A wire network of six cells at flux 2/5 per square

· 1 ·
2 3 4
5 6 ·

Equal digits mark the unit squares of one cell, and thin wires follow the cells' outlines. With f = 2/5 flux quanta per square, bound the lowest eigenvalue λ of (−i d/ds − a)², where a is the vector potential along a wire and junctions are Kirchhoff. In a superconductor, λ sets the Little–Parks shift of Tc.

Bounds are rounded outwards (lower ones down, upper ones up). Percentages come from the printed bounds.

From the picture's lower left corner, the junctions are at A(1, 2), B(2, 2), C(0, 1), D(1, 1), E(2, 1), F(1, 0). A ring of length P whose flux is δ from an integer costs at least (2πδ/P)². Share out each wire's kinetic energy among rings:

cells enclosed | wires | P | flux | level | share | share×level ≥
1 | AB AB′ | 4 | 2/5 | π²/25 | 2/3 | 0.263
2 | AC AD CD | 4 | 2/5 | π²/25 | 1/2 | 0.197
3 | AB AD BE DE | 4 | 2/5 | π²/25 | 1/6 | 0.065
4 | BE BE′ | 4 | 2/5 | π²/25 | 2/3 | 0.263
5 | CD CF DF | 4 | 2/5 | π²/25 | 1/2 | 0.197
6 | DE DF EF | 4 | 2/5 | π²/25 | 1/2 | 0.197
2, 3, 5, 6 | AB AC BE CF EF | 8 | 8/5 | π²/100 | 1/6 | 0.016
1, 2, 3, 4, 5, 6 | AB′ AC BE′ CF EF | 12 | 12/5 | π²/225 | 1/3 | 0.014

No wire's shares may exceed 1 in all, and each wire collects share×level from every ring through it. The phase θ is for later.

wire | cells beside it | ℓ | θ = 2πf∫x dy | share used | cost per probability
AB | 1, 3 | 1 | 0 | 1 | 0.263 + 0.065 + 0.016 = 0.344
AB′ | 1 | 3 | −4π/5 | 1 | 0.263 + 0.014 = 0.277
AC | 2 | 2 | 0 | 1 | 0.197 + 0.016 + 0.014 = 0.227
AD | 2, 3 | 1 | −4π/5 | 2/3 | 0.197 + 0.065 = 0.262
BE | 3, 4 | 1 | −8π/5 | 1 | 0.065 + 0.263 + 0.016 = 0.344
BE′ | 4 | 3 | −12π/5 | 1 | 0.263 + 0.014 = 0.277
CD | 2, 5 | 1 | 0 | 1 | 0.197 + 0.197 = 0.394
CF | 5 | 2 | 0 | 1 | 0.197 + 0.016 + 0.014 = 0.227
DE | 3, 6 | 1 | 0 | 2/3 | 0.065 + 0.197 = 0.262
DF | 5, 6 | 1 | −4π/5 | 1 | 0.197 + 0.197 = 0.394
EF | 6 | 2 | −8π/5 | 1 | 0.197 + 0.016 + 0.014 = 0.227

The cheapest wire bounds the whole, so λ ≥ 0.227, set by AC, CF and EF. From above, London's trial state has constant modulus. If its phase winds (0, 0, 1, 0, 1, 0) times around the cells, its loop currents 2πj obey Kirchhoff's equations, with lengths as resistances and winding − flux as the source:

4j₁ − j₃ = −2/5
4j₂ − j₃ − j₅ = −2/5
−j₁ − j₂ + 4j₃ − j₄ − j₆ = 1 − 2/5
−j₃ + 4j₄ = −2/5
−j₂ + 4j₅ − j₆ = 1 − 2/5
−j₃ − j₅ + 4j₆ = −2/5

Thus j = (−32, −19, 36, −32, 52, −19)/410, and Σj×(right side) = 234/1025. Times 4π², over the total length 18, this gives λ ≤ 0.5008. The windings (0, 0, 1, 0, 0, 0) give the next-lowest value, 0.5863.

Solving on each wire gives an exact count. The levels below k² number Σ⌊kℓ/π⌋ plus the negative pivots of the Hermitian matrix with diagonal Σ cot kℓ and off-diagonals −Σexp(iθ)/sin kℓ.

Here every kℓ is below π, so only the pivots count.

k | pivots, A to F | count
0.6523 | 2.48, 1.40, 1.30, 2.95, 0.855, 0.0016 | 0
0.6524 | 2.48, 1.40, 1.30, 2.95, 0.853, −0.0024 | 1

The count gives 0.42549 ≤ λ ≤ 0.42563. The rings reach 53% of that upper bound, and London's exceeds it by 18%.

The three methods at this and other fields:

flux f | rings' bound, best shares | λ | London's bound | windings
1/12 | 0.0412 | 0.0501 to 0.0502 | 0.0506 | (0, 0, 0, 0, 0, 0)
1/6 | 0.118 | 0.194 to 0.195 | 0.203 | (0, 0, 0, 0, 0, 0)
1/4 | 0.171 | 0.290 to 0.291 | 0.375 | (0, 0, 1, 0, 0, 0)
1/3 | 0.166 | 0.386 to 0.387 | 0.452 | (0, 0, 1, 0, 0, 0)
2/5 | 0.238 | 0.42549 to 0.42563 | 0.501 | (0, 0, 1, 0, 1, 0)
5/12 | 0.248 | 0.435 to 0.436 | 0.506 | (0, 0, 1, 0, 1, 0)
1/2 | 0.385 | 0.476 to 0.477 | 0.589 | (0, 0, 1, 0, 1, 0)